A local average in the repulsive lattice gas on the hexagonal diamond lattice

The infinite hexagonal diamond lattice has sites A, B, C and D in each cell (x,y,z). The bonds are A–B, A–B(−1,0,0), A–B(0,−1,0), A–D(0,0,−1), B–C, C–D, C–D(1,0,0), C–D(0,1,0) and their translates, where a bare letter means cell 0. Each site holds n = 0 or 1 particles. The Boltzmann weight has a factor (1/3)^(nᵢnⱼ) for each bond and 3^nᵢ for each site. Bound ⟨nᵢ⟩ on site B, averaged over the lattice's symmetries, in any periodic Gibbs state.

Bounds are rounded outwards (lower ones down, upper ones up), and the gaps between them come from the printed numbers.

Averaging over lattice symmetries keeps a state Gibbs. In a Gibbs state any finite set of free sites has Boltzmann probabilities given its boundary (the Dobrushin–Lanford–Ruelle equations), but the boundary's distribution is unknown. So any quantity's average lies between its least and greatest conditional mean, and terms that average to zero by symmetry may be added to it first. The tables give these conditional means, with one boundary state for each distinct row of means, and in each ⟨X⟩ is the wanted average.

Let site 0 = A be free, with the boundary 1 = B, 2 = B(−1,0,0), 3 = B(0,−1,0), 4 = D(0,0,−1). Take X = n₀ and Y = (n₁ + n₂ + n₃ + n₄)/4. By symmetry ⟨X⟩ = ⟨Y⟩.
boundary | odds 0:1 | X | Y | X − (1/2)(X − Y) | X − (5/12)(X − Y)
0000 | 1:3 | 3/4 | 0 | 3/8 | 7/16
0001 | 1:1 | 1/2 | 1/4 | 3/8 | 0.396
0011 | 3:1 | 1/4 | 1/2 | 3/8 | 0.354
0111 | 9:1 | 1/10 | 3/4 | 0.425 | 0.371
1111 | 27:1 | 1/28 | 1 | 0.518 | 7/16
X − (1/2)(X − Y) is least at 0000, 0001 and 0011, so ⟨X⟩ ≥ 3/8. X − (5/12)(X − Y) is greatest at 0000 and 1111, so ⟨X⟩ ≤ 7/16.

Let sites 0 = B(−1,0,0) and 1 = A be free, with the boundary 2 = A(−1,0,0), 3 = A(−1,1,0), 4 = C(−1,0,0), 5 = B, 6 = B(0,−1,0), 7 = D(0,0,−1). Take X = (n₀ + n₁)/2, Y = (n₂ + n₃ + n₄ + n₅ + n₆ + n₇)/6, V = n₀n₁ and W = (n₀n₂ + n₀n₃ + n₁n₅ + n₁n₆)/4. By symmetry ⟨X⟩ = ⟨Y⟩ and ⟨V⟩ = ⟨W⟩.
boundary | odds 00:01:10:11 | X | Y | V | W | X − (5/14)(X − Y) | X − (3/16)(X − Y) − (3/11)(V − W)
000000 | 1:3:3:3 | 3/5 | 0 | 3/10 | 0 | 0.386 | 0.406
000001 | 1:1:3:1 | 1/2 | 1/6 | 1/6 | 0 | 0.381 | 0.392
000010 | 1:1:3:1 | 1/2 | 1/6 | 1/6 | 1/12 | 0.381 | 73/176
000011 | 3:1:9:1 | 3/7 | 1/3 | 1/14 | 1/28 | 0.395 | 0.401
000110 | 3:1:9:1 | 3/7 | 1/3 | 1/14 | 1/14 | 0.395 | 0.411
000111 | 9:1:27:1 | 15/38 | 1/2 | 1/38 | 1/38 | 0.432 | 0.414
001001 | 3:3:3:1 | 2/5 | 1/3 | 1/10 | 0 | 79/210 | 0.360
001010 | 3:3:3:1 | 2/5 | 1/3 | 1/10 | 1/10 | 79/210 | 0.388
001011 | 9:3:9:1 | 7/22 | 1/2 | 1/22 | 1/22 | 0.383 | 0.352
001110 | 9:3:9:1 | 7/22 | 1/2 | 1/22 | 1/11 | 0.383 | 0.365
001111 | 27:3:27:1 | 8/29 | 2/3 | 1/58 | 1/29 | 0.415 | 0.354
010010 | 3:3:3:1 | 2/5 | 1/3 | 1/10 | 1/5 | 79/210 | 73/176
010011 | 9:3:9:1 | 7/22 | 1/2 | 1/22 | 7/44 | 0.383 | 0.383
010110 | 9:3:9:1 | 7/22 | 1/2 | 1/22 | 9/44 | 0.383 | 0.396
010111 | 27:3:27:1 | 8/29 | 2/3 | 1/58 | 9/58 | 0.415 | 0.387
011011 | 27:9:9:1 | 5/23 | 2/3 | 1/46 | 5/46 | 0.378 | 0.325
011110 | 27:9:9:1 | 5/23 | 2/3 | 1/46 | 15/92 | 0.378 | 0.340
011111 | 81:9:27:1 | 19/118 | 5/6 | 1/118 | 6/59 | 0.401 | 0.313
110110 | 27:9:9:1 | 5/23 | 2/3 | 1/46 | 5/23 | 0.378 | 0.355
110111 | 81:9:27:1 | 19/118 | 5/6 | 1/118 | 19/118 | 0.401 | 0.329
111111 | 243:27:27:1 | 14/149 | 1 | 1/298 | 14/149 | 0.418 | 0.289
X − (5/14)(X − Y) is least at 001001, 001010 and 010010, so ⟨X⟩ ≥ 79/210. X − (3/16)(X − Y) − (3/11)(V − W) is greatest at 000010 and 010010, so ⟨X⟩ ≤ 73/176.

Using every such identity gives a linear program for the boundary states' probabilities. Each row below adds one set of free sites, which replaces any that it contains. Gaps are relative to |⟨nᵢ⟩|, which is 0.391 at the last row's midpoint.
region added | unknowns | ⟨nᵢ⟩ ≥ | ⟨nᵢ⟩ ≤ | gap | time
each single site | 8 | 0.375 | 0.438 | 16% | <0.01 s
D(0,0,−1), A | 13 | 0.376 | 0.426 | 13% | <0.01 s
B(−1,0,0), A | 37 | 0.379 | 0.406 | 6.9% | 0.02 s
B(0,−1,0), A(1,−1,0), A | 157 | 0.382 | 0.401 | 4.9% | 0.05 s
B(−1,0,0), C(−1,0,0), A | 288 | 0.383 | 0.400 | 4.3% | 0.1 s
A, B, A(1,0,0), A(0,1,0) | 352 | 0.383 | 0.400 | 4.3% | 0.2 s
B(0,−1,0), A(1,−1,0), A, B, A(1,0,0) | 1,440 | 0.384 | 0.397 | 3.3% | 14 s
B(0,−1,0), A(1,−1,0), B(1,−1,0), A, B, A(1,0,0) | 782 | 0.384 | 0.397 | 3.3% | 3 s

In row 5, the range is [0.076, 0.724] from one region and its own symmetries alone, [0.379, 0.415] with identities between single sites and [0.382, 0.400] with those between pairs. The largest shifts, in total variation, that each neighbour alone can cause in a site's distribution sum to as much as 4×1/4 = 1.00, so Dobrushin's criterion does not apply. With the weight (1/3)^(nᵢnⱼ) changed to w^(nᵢnⱼ), row 5 gives [0.295, 0.374] at w = 1/8, [0.327, 0.377] at w = 1/5, [0.460, 0.462] at w = 1/2 and [0.549, 0.550] at w = 2/3.